Ising model on the stacked triangular lattice, with J₁, J₂, J₃′ and Y

The infinite stacked triangular lattice consists of the integer points (x, y, z), with metric R² = x² + xy + y² + 2z². Each site has a spin σ = ±1, and H = Σ J σᵢσⱼ + Σ Y σᵢσⱼσₖσₗ, counting each pair once, with couplings labelled by symmetry class. Y acts on every image of the tetrahedron (0,0,0), (1,0,0), (0,1,0), (0,0,1) (12 per site).

class | R² | example | pairs per site
1 | 1 | (0,0,0) to (1,0,0) | 3
2 | 2 | (0,0,0) to (0,0,1) | 1
3′ | 3 | (0,0,0) to (1,1,0), Δz = 0 | 3

Bound the ground-state energy per site, E₀, for (J₁, J₂, J₃′, Y) = (3, −1, −1, −1), (3, 1, −1, −1), (3, 2, −1, 1) and (6, −4, 2, −1).

With spatial averages C = ⟨σᵢσⱼ⟩ and U = ⟨σᵢσⱼσₖσₗ⟩, the energy per site is E = 3J₁C₁ + J₂C₂ + 3J₃′C₃′ + 12YU. An inequality that holds in every state of a small cluster can be averaged over all the cluster's symmetry images. That makes it a linear constraint on these moments in any configuration, periodic or not. Below, a, b, c, … are the values on a cluster's sites, in order, and brackets give the classes of their pairs. Each step adds a constraint that the last optimum violates, and minimizes E again. The steps were picked from a wider search, with the final certificate known.

For (3, −1, −1, −1), E = 9C₁ − C₂ − 3C₃′ − 12U. Term by term, E ≥ −25 at the moments (C₁, C₂, C₃′, U) = (−1, 1, 1, 1).
On the equilateral triangle a (0,0,0), b (1,0,0), c (0,1,0) [all pairs in class 1], ⟨(a+b+c)²⟩ = 3 + 6C₁ ≥ 1, as the sum is odd, so L₁ = 1 + 3C₁ ≥ 0. It was −2 at the last optimum; now linear programming gives E ≥ −19 at (−1/3, 1, 1, 1).
On the tetrahedron a (0,0,0), b (1,0,0), c (0,1,0), d (0,0,1), add these lines, whose means follow the arrows:
  bc → C₁
  −ad → −C₂
  −abcd → −U
Over 2⁴ states the least sum is −1, so L₂ = 1 + C₁ − C₂ − U ≥ 0. It was −4/3; now E ≥ −53/3 at (−1/3, −1/3, 1, 1).
On a (0,0,0), b (1,0,0), c (0,1,0), d (0,0,1), e (1,0,1), add:
  de → C₁
  −(abcd + abce) → −2U
Over 2⁵ states the least sum is −1, so L₃ = 1 + C₁ − 2U ≥ 0. It was −4/3; now E ≥ −31/3 at (−1/3, 1/3, 1, 1/3).
The certificate is E + 31/3 = (5/6)L₁ + L₂ + (11/2)L₃ + 3(1 − C₃′), in which no term is negative. From above, a search of periodic cells suggests σ = −1 only where 2x − 2y + 3z ≡ 0, 1, 3 mod 6 (6-site cell). Per cell 12 of 18, 2 of 6 and 0 of 18 pairs are antiparallel, which matches the optimum, so E₀ = −31/3.
Relative to the ordering energy (a uniformly random configuration’s energy minus this one’s), 31/3, the gap went 142%, 84%, 71%, 0, and dropping one constraint reopens it to 16% (L₁), 6.5% (L₂) or 71% (L₃). For general couplings the multipliers are (6J₁ + J₂ + 12Y)/6 on L₁, −J₂ on L₂, (J₂ − 12Y)/2 on L₃ and −3J₃′ on (1 − C₃′). Varying J₂ alone, the proof holds for −6 ≤ J₂ ≤ 0. Below −6 the structure is beaten by σ = +1 everywhere, with moments (1, 1, 1, 1). Above 0 it is beaten by σ = −1 only where 2x − 2y + 3z ≡ 0, 1, 2 mod 6 (6-site cell), with moments (−1/3, −1, 1, 1/3).

For (3, 1, −1, −1), E = 9C₁ + C₂ − 3C₃′ − 12U. With L₁ to L₃, E ≥ −11 at (−1/3, −1, 1, 1/3).
The certificate is E + 11 = L₁ + 6L₃ + (1 + C₂) + 3(1 − C₃′). Take σ = −1 only where 2x − 2y + 3z ≡ 0, 1, 2 mod 6 (6-site cell). Per cell 12 of 18, 6 of 6 and 0 of 18 pairs are antiparallel, which matches the optimum, so E₀ = −11.
Relative to the ordering energy, 11, dropping one constraint reopens the gap to 18% (L₁) or 73% (L₃). The simpler choice of σ = −1 only where y + z ≡ 0 mod 2 (2-site cell) has moments (−1/3, −1, −1/3, 1/3), so the certificate's nonzero term is 1 − C₃′ = 4/3, and it lies 3·(4/3) = 4 above the lower bound.

For (3, 2, −1, 1), E = 9C₁ + 2C₂ − 3C₃′ + 12U. With L₁ to L₃, E ≥ −20 at (−1/3, −1, 1, −1).
On the sites of L₂, add:
  bc → C₁
  ad → C₂
  abcd → U
Over 2⁴ states the least sum is −1, so L₄ = 1 + C₁ + C₂ + U ≥ 0. It was −4/3; now E ≥ −52/3 at (−1/3, 1/3, 1, −1).
On the sites of L₃, add:
  de → C₁
  abcd + abce → 2U
Over 2⁵ states the least sum is −1, so L₅ = 1 + C₁ + 2U ≥ 0. It was −4/3; now E ≥ −32/3 at (−1/3, −1/3, 1, −1/3).
The certificate is E + 32/3 = (2/3)L₁ + 2L₄ + 5L₅ + 3(1 − C₃′). Take σ = −1 only where x − y − z ≡ 0 mod 3 (3-site cell). Per cell 6 of 9, 2 of 3 and 0 of 9 pairs are antiparallel, which matches the optimum, so E₀ = −32/3.
Relative to the ordering energy, 32/3, the gap went 88%, 63%, 0, and dropping one constraint reopens it to 13% (L₁), 13% (L₄) or 63% (L₅). As U = −1/3 − (1/6)L₁ + (1/2)L₅, any configuration within ε of E₀ has −1/3 − (1/4)ε ≤ U ≤ −1/3 + (1/10)ε.

For (6, −4, 2, −1), E = 18C₁ − 4C₂ + 6C₃′ − 12U. With L₁ to L₅, E ≥ −52/3 at (−1/3, 1/3, −1, 1/3).
On (2,0,0), (0,1,0), (1,2,0) [all pairs in class 3′], (a+b+c)² ≥ 1 gives L₆ = 1 + 3C₃′ ≥ 0. It was −2; now E ≥ −40/3 at (−1/3, 1/3, −1/3, 1/3).
On a (0,0,0), b (1,0,0), c (0,1,0), d (1,1,0), e (1,0,1), add:
  3(ab + ac + bd + cd) + 2bc → 14C₁
  −2be → −2C₂
  4ad → 4C₃′
  ae + de − 2ce → 0, in a further class 3, with R² = 3
  −3(abce + bcde) → −6U
Over 2⁵ states the least sum is −6, so L₇ = 3 + 7C₁ − C₂ + 2C₃′ − 3U ≥ 0. It was −4/3; now E ≥ −32/3 at (−1/15, 7/15, −1/3, 7/15).
On the sites of L₇, add:
  ad → C₃′
  −(abce + bcde) → −2U
Over 2⁵ states the least sum is −1, so L₈ = 1 + C₃′ − 2U ≥ 0. It was −4/15; now E ≥ −72/7 at (−1/7, 3/7, −1/7, 3/7).
On a (1,0,0), b (2,0,0), c (0,1,0), d (1,1,0), e (2,1,0), f (0,2,0), g (1,2,0), k (1,0,1), l (2,0,1), m (0,1,1), o (1,1,1), p (2,1,1), r (0,2,1), s (1,2,1), add:
  4(ad + bd + cd + de + df + dg + ko + lo + mo + op + or + os) + 2(ab + ac + be + cf + eg + fg + kl + km + lp + mr + ps + rs) → 72C₁
  −2(ak + bl + cm + ep + fr + gs) − 4do → −16C₂
  2(ae + af + bc + bg + cg + ef + kp + kr + lm + ls + ms + pr) → 24C₃′
  −(abdk + abdl + acdk + acdm + aklo + akmo + bdel + bdep + bklo + blop + cdfm + cdfr + ckmo + cmor + degp + degs + dfgr + dfgs + elop + eops + fmor + fors + gops + gors) − 2(abdo + acdo + bdeo + cdfo + dego + dfgo + dklo + dkmo + dlop + dmor + dops + dors) → −48U
Over 2¹⁴ states the least sum is −32, so L₉ = 4 + 9C₁ − 2C₂ + 3C₃′ − 6U ≥ 0. It was −8/7; now E ≥ −8 at (−1/3, 1, −1/3, −1/3).
The certificate is E + 8 = 2L₉. Take σ = −1 only where y ≡ 0 mod 2 (2-site cell). Per cell 4 of 6, 0 of 2 and 4 of 6 pairs are antiparallel, which matches the optimum, so E₀ = −8.
Relative to the ordering energy, 8, the gap went 117%, 67%, 33%, 29%, 0, and dropping one constraint reopens it to 29% (L₉). The simpler choice of σ = +1 everywhere has moments (1, 1, 1, 1), so the certificate's nonzero term is L₉ = 8, and it lies 2·8 = 16 above the lower bound.

The searches whose results were kept took 3 s.